An off-centre donor in a flat parabolic dot

The confinement has ω_x = 4 and ω_y = 4. In effective atomic units and without spin, H = ½p² + 8(x − 0.5)² + 8y² − 1/r. Enclose E, the lowest level with even parity under y → −y, in the 2D continuum.

Bounds, including intermediate ones, are rounded outwards (lower ones down, upper ones up). Gaps and percentages come from the printed numbers.

Expanded, H = H₀ − 1/r with H₀ = ½p² + 8r² − 8x + 2. Its normal modes have Ω = 4 along x; Ω = 4 along y. So its spectrum in the sector starts at E₀ = 4.

Dropping the harmonic terms leaves the Coulomb level n = 1/2, so E ≥ −2. Giving 0.36p² to the attraction puts its level n = 1/2 at −2/0.72. Then H₀ − 0.36p² starts at 4·√0.28 ≥ 2.116. Together, E ≥ −0.662. From above, the trial function e^(−λr) with n, abs(m) = 1/2, 0 has ⟨H⟩ = 0.5λ² − 2λ + 2 + 12/λ², and λ = 2.9 gives E ≤ 1.832.

To prove E ≥ ε, show that H − ε has no negative eigenvalue. For a share t of the kinetic energy, write H − ε = [t(p² + λ²)/2 − 1/r] + W. The bracket is diagonal in the Sturmians, which are Coulomb functions with the common exponent λ and ⟨1/r⟩ = 1. Its entries are tλn − 1, with n = radial nodes + |m| + ½, so only the first few are negative. If W ≥ 0, then W ≥ WP(PWP)⁻¹PW for any projector P (Aronszajn), and with P on a few Sturmians that leaves a finite matrix. For one function φ, with w = ⟨s, Wφ⟩ on each Sturmian s, the determinant changes sign, so that one negative eigenvalue is lifted, if ⟨φ, Wφ⟩ + Σw²/(tλn − 1) < 0. Sturmians left out of a table have w = 0.

Take t = 0.405, λ = 3.5 and ε = 0.58. Then H₀ − 0.2025p² starts at 4·√0.595 ≥ 3.0854. That is at least ε + tλ²/2 = 3.060625, so W ≥ 0. For the single Sturmian φ with n, abs(m) = 1/2, 0,
  Wφ = [1.04125/r − 4.705 + 8r² − 8x]φ.
The table has each operator's element between s and φ at λ = 1. By scaling, w is their sum with the weights −4.705/3.5 ≈ −1.3443, 8/3.5³ ≈ 0.18659 and −8/3.5² ≈ −0.65306, plus 1.04125 for s = φ.
s (n, abs(m)) | overlap | r² | x | w | tλn − 1 | w²/(tλn − 1)
1/2, 0 | 1/2 | 3/4 | 0 | 0.5090 | −0.29125 | −0.8895
3/2, 0 | −1/2 | −9/4 | 0 | 0.2523 | 1.12625 | 0.05652
3/2, 1 | 0 | 0 | 3/4 | −0.4898 | 1.12625 | 0.2130
5/2, 0 | 0 | 9/4 | 0 | 0.4198 | 2.54375 | 0.06928
5/2, 1 | 0 | 0 | −√3/4 | 0.2828 | 2.54375 | 0.03144
7/2, 0 | 0 | −3/4 | 0 | −0.1399 | 3.96125 | 0.0049
The last column and ⟨φ, Wφ⟩ = 0.5090 add up to −0.0054 < 0. That lifts the bracket's only negative entry, so E ≥ 0.58.

A mixture φ = Σ c·s does better, at t = 0.48, λ = 3 and ε = 0.7. Then H₀ − 0.24p² starts at 4·√0.52 ≥ 2.8844. That covers ε + tλ²/2 = 2.86. With ⟨X⟩ for ⟨s, Xφ⟩ at λ = 3,
  w = ⟨s, Wφ⟩ = 1.56·n·c − 3.2⟨1⟩ + 8⟨r²⟩ − 8⟨x⟩.
s (n, abs(m)) | c | ⟨1⟩ | ⟨r²⟩ | ⟨x⟩ | w | tλn − 1 | w²/(tλn − 1)
1/2, 0 | 15 | 2.3333 | 0.33333 | 0.083333 | 6.2334 | −0.28 | −138.77
3/2, 0 | 1 | −2.0000 | −0.88889 | −0.25000 | 3.6289 | 1.16 | 11.353
3/2, 1 | 1 | 0.50000 | 0.27778 | 1.0000 | −5.0378 | 1.16 | 21.879
5/2, 0 | 0 | −0.33333 | 0.66667 | 0.25000 | 4.4000 | 2.6 | 7.4462
5/2, 1 | 0 | −0.288675 | −0.481125 | −0.384900 | 0.15396 | 2.6 | 0.00912
5/2, 2 | 0 | 0 | 0 | 0.24056 | −1.9245 | 2.6 | 1.4245
7/2, 0 | 0 | 0 | 0 | −0.083333 | 0.66666 | 4.04 | 0.110
7/2, 1 | 0 | 0 | 0.34021 | −0.13608 | 3.8103 | 4.04 | 3.5937
7/2, 2 | 0 | 0 | 0 | −0.107583 | 0.86066 | 4.04 | 0.183
9/2, 0 | 0 | 0 | −0.11111 | 0 | −0.88888 | 5.48 | 0.144
9/2, 1 | 0 | 0 | −0.087841 | 0 | −0.70273 | 5.48 | 0.0901
Here Σ cw = 92.09 and the last column sums to −92.54. Their total is negative, so E ≥ 0.7.

Now P takes all Sturmians with n ≤ N. The upper bound is Rayleigh–Ritz's in the same shells, with its own λ, and both are checked in interval arithmetic.
N | functions | λ | t | lower | upper | gap/binding | seconds, given λ
1/2 | 1 | 3.5 | 0.405 | 0.59 | 1.9 | 0.41 | 0.01
3/2 | 3 | 2.9 | 0.5 | 0.719 | 1.03 | 0.097 | 0.01
5/2 | 6 | 4 | 0.316 | 0.772 | 0.841 | 0.022 | 0.02
9/2 | 15 | 5 | 0.2192 | 0.7937 | 0.7986 | 0.0015 | 0.02
13/2 | 28 | 5 | 0.2191 | 0.79474 | 0.79507 | 1.0e-4 | 0.03
19/2 | 55 | 8 | 0.09413 | 0.7949012 | 0.7949067 | 1.7e-6 | 0.04
27/2 | 105 | 10 | 0.061 | 0.794903954 | 0.794904023 | 2.2e-8 | 0.03
The binding energy obeys 3.205095977 ≤ E₀ − E ≤ 3.205096046, and relative gaps use its lower end. The earlier lower bounds fall short of the best upper one by 87% (free atom), 45% (shared kinetic energy), 6.7% (one-function projection) and 3.0% (mixture). For a host like InAs (mass 0.023, permittivity 15) the energy unit is 2.78 meV, so this level lies about 8.91 meV below E₀.

Perturbation theory from −2 adds 5 at first order, and −9.9375 (|m| = 0) and −5.25 (|m| = 1) at second order. Its total, −12.2, is below the best lower bound by 405% of the binding energy.

Keeping only the lowest angular momenta, at N = 13/2 and the same λ, with t searched afresh:
max abs(m) | its weight in ψ at N = 27/2 (uncertified) | lower | upper
0 | 0.87183 | 0.67 | 1.59
1 | 0.12015 | 0.7915 | 0.870
2 | 0.00760 | 0.79455 | 0.8006
3 | 4.0e-4 | 0.79473 | 0.79538
4 | 1.7e-5 | 0.79474 | 0.79508

The best Ritz function's moments (uncertified), with the first trial's in brackets, are ⟨1/r⟩ ≈ 4.51 (5.80), ⟨x²⟩ ≈ 0.151 (0.0892), ⟨y²⟩ ≈ 0.0822 (0.0892) and ⟨x⟩ ≈ 0.224 (0).

Other levels, bounded the same way:
sector | level | lower | upper | level − E ≥ | ≤
odd in y | 1 | 6.5091 | 6.5093 | 5.7141 | 5.7144

The sector's lowest level of H + gx is concave in g, and its slope is the mean ⟨x⟩. So the chords between lower bounds at ±g and E ≤ 0.794904023 enclose that mean.
g | lower at g | lower at −g | mean ≥ | ≤
2 | 1.164341285 | 0.249099830 | 0.184 | 0.273
0.2 | 0.838810689 | 0.749259080 | 0.2195 | 0.2283
0.02 | 0.799371866 | 0.790418663 | 0.22339 | 0.22427